Raising a 2-RDM bound without knowing the answer: 10 electrons in 9 orbitals of the triplet [CH]CS with its S–H7 bond stretched to 3.45 Å

The triplet C₂H₄S (SMILES [CH]CS, with its heavy atoms numbered from the left), with its S–H7 bond stretched from 1.33 to 3.45 Å. Bond lengths in Å: C2–S 2.00; C2–H6 1.09. We keep 10 electrons in 9 atom-centred combinations of ROHF/6-31G orbitals of the triplet, and freeze the other 22. They are 1 = s(S), 2 = sp(C2→H6), 3 = s(H6), 4 = sp(C2→S), 5 = sp(S→C2), 6 = p(S→H7), 7 = s(H7), 8 = sp(C1), 9 = p(C1).

H = Σ h_pq E_pq + ½ Σ (pq|rs)(E_pq E_rs − δ_qr E_ps), where E_pq = a_p†a_q + b_p†b_q, and a and b annihilate up and down electrons. Our bounds are for this finite model, defined by these rounded integrals, with h_pq = h_qp, (pq|rs) = (qp|rs) = (rs|pq) and all others zero. Repulsion integrals under 5 were replaced by their mean field. All energies are in millihartree.
h11 = −3371, h22 = −3278, h33 = −2632, h44 = −3352, h55 = −3213, h66 = −2928, h77 = −1754, h88 = −2590, h99 = −2585, h12 = 5, h13 = 1, h14 = −39, h15 = −330, h16 = −26, h17 = −7, h18 = −1, h23 = −413, h24 = −146, h25 = −39, h26 = 46, h27 = −1, h28 = −65, h29 = 2, h34 = −63, h35 = −30, h36 = 9, h37 = −9, h38 = 13, h39 = −11, h45 = −263, h46 = 12, h47 = −2, h48 = 44, h49 = −107, h56 = 3, h57 = −3, h58 = −1, h59 = −4, h67 = 19, h68 = 7, h69 = −17, h78 = 4, h79 = −3, h89 = −2
(11|11) = 547, (11|22) = 223, (11|33) = 192, (11|44) = 257, (11|55) = 473, (11|66) = 461, (11|77) = 154, (11|88) = 159, (11|99) = 170, (22|22) = 799, (22|33) = 493, (22|44) = 634, (22|55) = 292, (22|66) = 235, (22|77) = 124, (22|88) = 306, (22|99) = 308, (33|33) = 825, (33|44) = 376, (33|55) = 229, (33|66) = 202, (33|77) = 102, (33|88) = 235, (33|99) = 227, (44|44) = 713, (44|55) = 355, (44|66) = 269, (44|77) = 134, (44|88) = 298, (44|99) = 313, (55|55) = 548, (55|66) = 435, (55|77) = 153, (55|88) = 189, (55|99) = 203, (66|66) = 456, (66|77) = 171, (66|88) = 169, (66|99) = 181, (77|77) = 617, (77|88) = 128, (77|99) = 136, (88|88) = 617, (88|99) = 521, (99|99) = 580
(15|15) = 80, (16|16) = 94, (23|23) = 14, (24|24) = 66, (34|34) = 5, (45|45) = 11, (56|56) = 34, (89|89) = 43
(11|14) = 13, (11|15) = −29, (11|16) = −7, (11|24) = 16, (11|25) = −6, (11|34) = 6, (11|56) = −5, (11|67) = −12, (22|12) = −6, (22|13) = −7, (22|14) = −27, (22|15) = 46, (22|16) = −9, (22|24) = 20, (22|25) = 8, (22|26) = 10, (22|28) = −12, (22|34) = 5, (22|45) = −10, (22|48) = 5, (22|49) = −8, (22|56) = −6, (33|13) = −14, (33|14) = −12, (33|15) = 30, (33|16) = −19, (33|23) = 27, (33|24) = 17, (33|25) = 8, (33|28) = −7, (33|34) = −12, (33|38) = −5, (33|46) = −6, (33|56) = −12, (44|13) = −5, (44|14) = −29, (44|15) = 60, (44|23) = −17, (44|24) = 31, (44|25) = 5, (44|34) = 11, (44|45) = 7, (44|49) = −9, (55|14) = 5, (55|15) = 54, (55|24) = 25, (55|26) = −5, (55|34) = 8, (55|45) = 19, (55|58) = −5, (55|67) = −10, (66|14) = 6, (66|15) = 19, (66|16) = 9, (66|24) = 15, (66|25) = −5, (66|34) = 7, (66|45) = 5, (66|67) = −9, (77|16) = 24, (77|56) = 6, (77|67) = −14, (88|14) = −9, (88|15) = 21, (88|16) = 5, (88|24) = −13, (88|28) = −5, (88|38) = 5, (88|56) = 5, (88|89) = −6, (99|14) = −10, (99|15) = 23, (99|16) = 7, (99|19) = −5, (99|23) = −5, (99|24) = −13, (99|56) = 7, (99|59) = 5
(14|15) = −9, (15|24) = 6, (15|45) = 15, (16|17) = −5, (16|24) = −7, (16|56) = 22, (24|45) = 7, (24|56) = −7

We want a good lower bound on the energy E of the lowest triplet, and will compare with a trial state only at the end. The variational 2-RDM (two-electron reduced density matrix) lower bound, or bootstrap, is a semidefinite program. Its unknowns are the one- and two-body moments (expectation values), and it minimizes ⟨H⟩ under conditions that the true state meets. The moments that it finds, the minimizer, need not be those of any state. They can be taken real, and averaged over spin rotations. For an open shell, averaging over rotations makes the program smaller but the bound weaker. We start with the sum rules ⟨N⟩ = 10, ⟨E_pq N⟩ = 10⟨E_pq⟩ and ⟨S²⟩ = 2, and with ⟨O†O⟩ ≥ 0 for every O that removes two electrons (the P condition), adds two (Q) or moves one (G). At each step we try further conditions, going on to larger ones, up to a limit, if none gains much. We shortlist them by their results, and from that list keep the cheapest that gains at least three quarters as much as the best.

For orbital 1, say, n1 = E11, m1 = 2 − n1, q1 = n1 − 1, S1 is its spin, and s1 projects on single occupation. Numbers are computed in floating point unless they are called proved. Proved bounds are rounded outwards. Unproved energies and gains can be off by 1 in their last digit, as we round them so that they add up. Working uses the printed numbers, an expectation value given without working uses the unrounded moments, and a 0 may be a small number rounded.

Step 1. P, Q and G give −18350.610. We show a few of the moments, rounded, in units of 10⁻⁴.
moment | meaning | minimizer
q3 | excess electrons in s(H6) | −1446
q2 | excess electrons in sp(C2→H6) | 1249
q6 | excess electrons in p(S→H7) | 636
q2q3 | excess electrons in sp(C2→H6) times excess electrons in s(H6) | −3937
q4q5 | excess electrons in sp(C2→S) times excess electrons in sp(S→C2) | −2927
q4q9 | excess electrons in sp(C2→S) times excess electrons in p(C1) | −630
S6·S7 | spin correlation of p(S→H7) and s(H7) | −6368
S2·S3 | spin correlation of sp(C2→H6) and s(H6) | −4232
S4·S5 | spin correlation of sp(C2→S) and sp(S→C2) | −4070
E32 | an electron from sp(C2→H6) to s(H6) | 9438
E54 | an electron from sp(C2→S) to sp(S→C2) | 8408
E32² | a pair from sp(C2→H6) to s(H6) | 3676

Erdahl's T1 condition is ⟨O†O + OO†⟩ ≥ 0 for any sum O of products of three annihilators. The three-body terms cancel. T2 is like T1, but for products of a creator followed by two annihilators. The negative eigenvalues of the whole T1 matrix, over spin orbitals, add up to −11836 in those units, with most weight on products of the orbitals 679 (7%), 678 (7%), 459 (6%) and 458 (4%). Those of T2 add up to −46363, led by 6†67 (2%), 8†67 (2%), 6†78 (2%) and 9†67 (2%).

To find the numbered tests, we scan thousands of simple inequalities at the minimizer, and pick a few that it breaks, favouring short ones with a large estimated gain.

(1) X = q6 + q7, the electrons in p(S→H7) and s(H7) less 2, takes integer values, so X² ≥ X.
⟨X⟩ = ⟨q6 + q7⟩ = 636 + 98 = 734
⟨X²⟩ = ⟨2 − s6 − s7 + 2 q6q7⟩ = 20000 − 9193 − 9789 + 2(−209) = 600
⟨½X(X − 1)⟩ = ½(600) − ½(734) = −67, which is impossible.

T2′ extends T2 by letting each of its two squares add its own single annihilators, on any of the same orbitals, to O.
(2) This tests the amplitude for moving an electron from p(S→H7) to s(H7) with the T2′ operators u = q7a6, v = E76a6 and w = m9a7, writing (u,v) for ⟨u†v + vu†⟩.
(u,u) = ⟨1 − s7⟩ = 10000 − 9789 = 211
(v,v) = ⟨½ − ½ s6 − ½ q6q7⟩ = 5000 − ½(9193) − ½(−209) = 508
(w,w) = ⟨2 − 2 q9 − s9⟩ = 20000 − 2(−623) − 8831 = 12415
(u,v) = ⟨½ E76n7 − ½ E76m6⟩ = ½(1586) − ½(1076) = 255
(u,w) = ⟨−½ E76 + ½ E76q9⟩ = −½(2540) + ½(−528) = −1534
(v,w) = 0
For O = 9u − 4v + w, (O,O) = 81(211) + 16(508) + 12415 − 72(255) + 18(−1534) − 8(0) = −8338, which is impossible.

(3) An odd number of electrons in sp(C2→S), sp(S→C2) and p(C1) leaves a net spin. With Y = q4 + q5 + q9 and T = S4 + S5 + S9, Y + 2Tz is odd, so its square is at least 1, and averaging over rotations gives 3Y² + 4T² ≥ 3.
⟨Y²⟩ = ⟨3 − s4 − s5 − s9 + 2 q4q5 + 2 q4q9 + 2 q5q9⟩ = 30000 − 6318 − 6511 − 8831 + 2(−2927) + 2(−630) + 2(−155) = 916
⟨T²⟩ = ⟨¾ s4 + ¾ s5 + ¾ s9 + 2 S4·S5 + 2 S4·S9 + 2 S5·S9⟩ = ¾(6318) + ¾(6511) + ¾(8831) + 2(−4070) + 2(−1483) + 2(624) = 6387
⟨3Y² + 4T² − 3⟩ = 3(916) + 4(6387) − 30000 = −1704, which is impossible.

Braces limit O to some orbitals. Three sets in braces give the orbitals for each of O's three factors. Doublet or quartet limits O to that spin. We can ask that a few orbitals have a positive reduced density matrix, with only the electron numbers and spins that the other orbitals can complete. Its higher moments are new unknowns, shared with any other condition on those orbitals.
A condition's cost is its number of Lagrange multipliers: one for an equation or inequality, and r(r + 1)/2 for each spin block with r rows, which makes 10044 for P, Q and G. Its least eigenvalue is that of its matrix at the current minimizer, in the moments' units, with a row for each distinct product of operators. Its gain is the rise in the bound when we add it and solve again. A density matrix has a row for each allowed state. Higher moments are chosen to make the least eigenvalue as large as possible, even where kept conditions share them.
To search for good orbitals for a type of condition, we estimate the gains of many choices, solve with up to three of the most promising, and list the best. Other candidates may just take the orbitals of a numbered test. In all we solve with 12 conditions, and list 9.
condition | cost | least eigenvalue | gain
(3) alone | 1 | – | 0.155
(1) for every choice of orbitals | 36 | – | 0.165
density matrix of {4,5,9} | 105 | −5.8 | 0.361
T1 on {4,5,8,9} | 220 | −177 | 2.073
T2′ on {4,5,9}†{4,9}{5,9} | 423 | −91 | 0.259
T2′ on {6,7,9} | 606 | −265 | 0.301
density matrix of {4,5,8,9} | 944 | −4.4 | 3.483
doublet T2 on {6,7,9}†{6,7,8,9}{6,7,8,9} | 1176 | −609 | 0.343
T1 on {4,5}{4,6,9}{1,2,4,5,6,8} | 1415 | −214 | 3.330
We keep the density matrix of {4,5,8,9}, and the bound rises to −18347.127.

Step 2. From here on we mostly pick moments that have changed a lot, or that a test below depends on.
moment | meaning | last minimizer | minimizer
q6 | excess electrons in p(S→H7) | 636 | 424
s6 | p(S→H7) singly occupied | 9193 | 9351
S6·S8 | spin correlation of p(S→H7) and sp(C1) | 502 | 169
S6·S9 | spin correlation of p(S→H7) and p(C1) | 303 | −125
E54 | an electron from sp(C2→S) to sp(S→C2) | 8408 | 8496

The negative eigenvalues of T1 add up to −9388, led by 679 (6%), 678 (5%), 788 (4%) and 567 (3%). Those of T2 add up to −39586, led by 6†67 (3%), 8†67 (2%), 9†67 (2%) and 6†78 (1%).

(4) This tests the amplitude for moving an electron from p(S→H7) to s(H7) with the T2′ operators u = E67a7, v = q7a6 and w = n6a7.
(u,u) = ⟨½ − ½ s7 − ½ q6q7⟩ = 202
(v,v) = ⟨1 − s7⟩ = 209
(w,w) = ⟨2 + 2 q6 − s6⟩ = 11496
(u,v) = ⟨−E76²⟩ = −135
(u,w) = ⟨½ E76 + ½ E76n7 − ½ E76m6⟩ = 1479
(v,w) = ⟨−½ E76 − ½ E76n7 + ½ E76m6⟩ = −1479
For O = 9u − 7v − 2w, (O,O) = 81(202) + 49(209) + 4(11496) − 126(−135) − 36(1479) + 28(−1479) = −5059, which is impossible.

We solve with 11 conditions, and list 7.
condition | cost | least eigenvalue | gain
(4) for every choice of orbitals | 72 | – | 0.061
T1 on {6,9}{4,5,6,7}{4,5,7,9} | 573 | −359 | 0.821
density matrix of {4,5,6,9} | 944 | −4.5 | 1.518
T1 on {4,5}{4,6,9}{1,2,4,5,6,8} | 1415 | −85 | 0.953
T2′ on {4,5,6,7,8,9}†{6}{4,5,6,7} | 1656 | −367 | 0.628
T2 on {5,6,7,8,9}†{6,7}{5,6,9} | 1865 | −453 | 0.382
density matrices of {4,5,6,7} and {4,5,6,9} | 1888 | −4.5 | 2.473
We keep the density matrices of {4,5,6,7} and {4,5,6,9}, and the bound rises to −18344.654.

We stop here, as the program now has too many unknowns.

How much is still missing? The bound has risen by 5.956, while the sum of T2's negative eigenvalues, in units of 10⁻³, has gone from −4636 to −3680. But that sum can't see what T2 itself misses, so a small one doesn't mean a small gap. To know, we need an upper bound.
A configuration lists the number of electrons in each orbital. The upper bound comes from a trial state, here the lowest triplet eigenvector, at −18333.113. Its main configurations, with their weights rounded down, are 211111111 32.0%, 220111111 15.0%, 211021111 10.3%, 202111111 7.9%, 211201111 6.8%, 220021111 6.0%. So the gap was 17.497 and is now 11.541, with 34% of it closed.

These two additions cost 2832. Leaving out each addition in turn would lose 2.886 and 2.473. For comparison, P, Q and G would leave 7.182 with all of T1 at a cost of 32490, or 0.901 with all of T2′ at a cost of 332028.

For the member of the multiplet with Sz = S, which S₊ annihilates, instead of the average over rotations, P, Q and G alone would cost 29151 and leave an energy gap of 10.133.

For the conditions that we kept, the Lagrange multipliers write H as a constant plus terms with nonnegative expectation values (a sum-of-squares certificate, too long to print). Rounding them and the trial state, checking in exact arithmetic and rounding the result outwards proves −18344.655 ≤ E ≤ −18333.113.
Evaluating the certificate in the trial state shows where the remaining gap is, rounded so as to add up: 0.869 in P, 1.392 in Q, 6.926 in G, 1.156 in the density matrix of {4,5,8,9} and 1.198 in the density matrices of {4,5,6,7} and {4,5,6,9}.